⁷¹Ni in the p3/2–f5/2–p1/2–g9/2 shell model with a quadrupole force, spin 1/2

⁷¹Ni is modelled as 15 neutrons outside an inert ⁵⁶Ni core, in the finite basis of the orbits 1p3/2, 0f5/2, 1p1/2 and 0g9/2 at ε = 0, 0.8, 1.1 and 3.5 MeV. They interact only through the force −0.05 MeV·(r₁r₂/b²)² P₂(cos θ₁₂) between distinct nucleons, for oscillator orbitals of length b. Bound E, the lowest of the 480 levels with spin I = 1/2 and either parity.

Bounds are rounded outwards (lower ones down, upper ones up). Gaps come from the printed numbers.

Some diagonal elements of the interaction V, in MeV:
f5/2–f5/2, J = 0, 2, 4: −0.231, −0.023, 0.116
f5/2–p1/2, J = 2, 3: −0.028, 0.140
f5/2–g9/2, J = 2…7: −0.236, −0.081, 0.064, 0.150, 0.111, −0.129
p1/2–p1/2, J = 0: 0
p1/2–g9/2, J = 4, 5: 0, 0
g9/2–g9/2, J = 0, 2, 4, 6, 8: −0.367, −0.239, −0.006, 0.178, 0.067
Between J = 0 pairs in p3/2, f5/2, p1/2, g9/2, V ≈ [−0.203, −0.049, −0.286, 0; −0.049, −0.231, −0.242, 0; −0.286, −0.242, 0, 0; 0, 0, 0, −0.367].

Average over all determinants of (p3/2)⁴ (f5/2)⁶ (p1/2)² (g9/2)³. Pair counts times means of the unrounded V are 6·0.068 for p3/2–p3/2, 24·0.010 for p3/2–f5/2, 8·0.101 for p3/2–p1/2, 15·0.046 for f5/2–f5/2, 12·0.070 for f5/2–p1/2 and 3·0.041 for g9/2–g9/2, with a mean of 0 for the other 37 pairs. With Σε = 17.5, this centroid, taken without regard to spin, is 20.61.

H is the sum over 105 pairs of V + (ε₁ + ε₂)/14, whose lowest eigenvalues are at least −0.451 (J = 0⁺), −0.278 (J = 2⁺), −0.103 (J = 0⁺), −0.093 (J = 1⁺) and −0.030 (J = 2⁺). So E ≥ 105·(−0.451) ≥ −47.36. By Sasaki's bound one pair state holds at most (15 − 1)/2 = 7 pairs, so filling the multiplets gives E ≥ 7·(−0.451) + 35·(−0.278) + 7·(−0.103) + 21·(−0.093) + 35·(−0.030) ≥ −16.62.

Minimizing ⟨H⟩ over two-body density matrices that obey necessary conditions gives a lower bound. Coupled to good angular momentum, the matrix has 65 entries, with ⟨I²⟩ = 3/4. D, Q and G require ⟨O†O⟩ ≥ 0 for O = aa, a†a† and a†a, and T1 and T2 require ⟨O†O + OO†⟩ ≥ 0 for a†a†a† and a†a†a, in blocks labelled by the rank and parity of O. Where a row's optimum clearly violates a block not yet imposed, one is named.
conditions | blocks, largest size | E ≥ | gap | violated eigenvalue | time
D | 13, 6 | −33.12 | 10270% | G(1⁺): −27 | 30 ms
DQ | 26, 6 | 19.84 | 277% | G(3⁺): −0.19 | 40 ms
DG | 29, 9 | 19.92 | 262% | Q(5⁻): −0.038 | 70 ms
DQG | 42, 9 | 19.98 | 251% | T2(15/2⁺): −0.10 | 70 ms
+T1 | 63, 16 | 19.98 | 251% | T2(15/2⁺): −0.10 | 0.1 s
+T2 | 88, 50 | 20.03 | 242% | – | 0.9 s
From above, diagonalization in the better parity sector (6,700 states, 1 s) gives 21.31. So 20.03 ≤ E ≤ 21.31 MeV, with the lower bound from the +T2 row, whose own certificate isn't printed. Gaps to that upper bound are shares of 0.530 MeV, the depth of V's lowest eigenvalue.

In the trial state, the DQG certificate's squares make up its gap of 1.33 MeV (G 57%, Q 31%, D 12%). Of its 16 G blocks, this matters most. Listed, from unrounded values, are the lowest eigenvalue at the DQ optimum, the MeV lost if the block is dropped, and its squares' value in the trial state.
block | eigenvalue | loss | value
(3⁺) | −0.19 | 0.033 | 0.18

The orbits' occupations (uncertified), and the number of pairs in the fullest J = 0 state:
optimum | p3/2 | f5/2 | p1/2 | g9/2 | pairs
DQ | 4.00 | 6.00 | 2.00 | 3.00 | 1.96
DQG | 4.00 | 6.00 | 2.00 | 3.00 | 1.00
+T1 | 4.00 | 6.00 | 2.00 | 3.00 | 1.00
+T2 | 4.00 | 6.00 | 2.00 | 3.00 | 1.31
diagonalization | 3.94 | 5.81 | 1.24 | 4.00 | 1.25

The lowest level of each of these spins, with the same H, has these two lower bounds and upper bound:
I | DQG | +T2 | E ≤
1/2 | 19.98 | 20.03 | 21.31
3/2 | 20.00 | 20.05 | 20.63
5/2 | 20.02 | 20.08 | 20.57
7/2 | 20.06 | 20.12 | 20.18
9/2 | 20.10 | 20.17 | 20.28
11/2 | 20.15 | 20.24 | 20.49
13/2 | 20.22 | 20.31 | 20.49
These figures can't order I = 1/2, 3/2, 5/2 or 9/2 against I = 7/2. Above the I = 7/2 level, I = 11/2 lies at 0.06 to 0.37 and I = 13/2 lies at 0.13 to 0.37 MeV.